The one-dimensional soft-Coulomb model of H₃⁺

Two electrons on a continuous line repel by w(r) = 1/√(r² + 0.25), in atomic units. Fixed nuclei of charges 1, 1 and 1 at x = −3, 0 and 3 attract each with v(x) = −1/√((x + 3)² + 0.25) − 1/√(x² + 0.25) − 1/√((x − 3)² + 0.25). E is the lowest singlet. Nuclear repulsion is not included.

Bounds, including those on v and orbital energies, are rounded outwards (lower ones down, upper ones up). Gaps come from the printed numbers.

Cutting the line at ±9 with Neumann conditions can only lower E, and v ≥ −0.361 outside. With one or two electrons out there, their repulsion dropped and the rest bounded as below, the energy is at least −1.920 − 0.361 = −2.281 or −2 × 0.361 = −0.722. So a lower bound for |x| < 9 holds on the whole line, up to −2.281.

At the nuclei, v(0) = −1/√9.25 − 2 − 1/√9.25 = −2.658 and v(3) = −1/√36.25 − 1/√9.25 − 2 = −2.495. Inside the cuts, orbitals 1 to 5 have energies of at least −1.920, −1.713, −1.612, −0.935, −0.669. Dropping w gives E ≥ −2 × 1.920 = −3.840.

A preliminary trial state gives E ≤ −3.34. Bazley's inequality w ≥ P[P(w + c)⁻¹P]⁻¹P − c holds for any projection P and shift c > 0. If P keeps the orbital products with energy under the cutoff −3.34 + c, all others stay at or above −3.34, and a finite matrix gives the bound. For the orbitals (1,1) alone, ⟨w⟩ ≈ 0.928 would become 1/0.6890 − 0.7 ≈ 0.751 at c = 0.7. The cutoff −2.64 keeps eight singlets and gives −3.347. The best trial state's main configurations in the first eight orbitals have these uncertified weights.
orbitals | energy | in that matrix's lowest state | in the best trial state
(1,1) | −2 × 1.920 = −3.840 | 0.4065 | 0.3996
(1,3) | −1.920 − 1.612 = −3.532 | 0.3724 | 0.3750
(2,2) | −2 × 1.713 = −3.426 | 0.2191 | 0.2220
(3,3) | −2 × 1.612 = −3.224 | 0.0013 | 0.0013
(1,5) | −1.920 − 0.669 = −2.589 | left out | 0.0009
(2,4) | −1.713 − 0.935 = −2.648 | 0.0007 | 0.0008
all others | – | under 0.0005 | 0.0004

Rayleigh–Ritz with walls at ±9 gives upper bounds, and gaps are relative to w's effect, 0.494.
c | cutoff | Neumann states | lower | upper | gap | time
0.7 | −2.64 | 8 | −3.3463 | −3.3434 | 0.59% | 40 ms
1.5 | −1.84 | 23 | −3.34571 | −3.34522 | 0.099% | 30 ms
3 | −0.34 | 60 | −3.34557 | −3.34543 | 0.028% | 40 ms
10 | 6.66 | 255 | −3.3455203 | −3.3455110 | 0.0019% | 0.12 s
So −3.3455203 ≤ E ≤ −3.3455110. Removing one electron leaves H₃²⁺ in [−1.91949, −1.91948], costing 1.4260210 to 1.4260403.

Moving the three nuclei gives:
spacings | nuclear repulsion | that plus E
2, 2 | 2w(2) + w(4) = 1.2182 | [−2.75149, −2.75147]
2.5, 2.5 | 2w(2.5) + w(5) = 0.9835 | [−2.61868, −2.61867]
3, 3 | 2w(3) + w(6) = 0.82368691 | [−2.5218334, −2.5218240]
3.5, 3.5 | 2w(3.5) + w(7) = 0.7082 | [−2.45663, −2.45662]
4.5, 4.5 | 2w(4.5) + w(9) = 0.5527 | [−2.38992, −2.38991]
The total rises at each step outwards.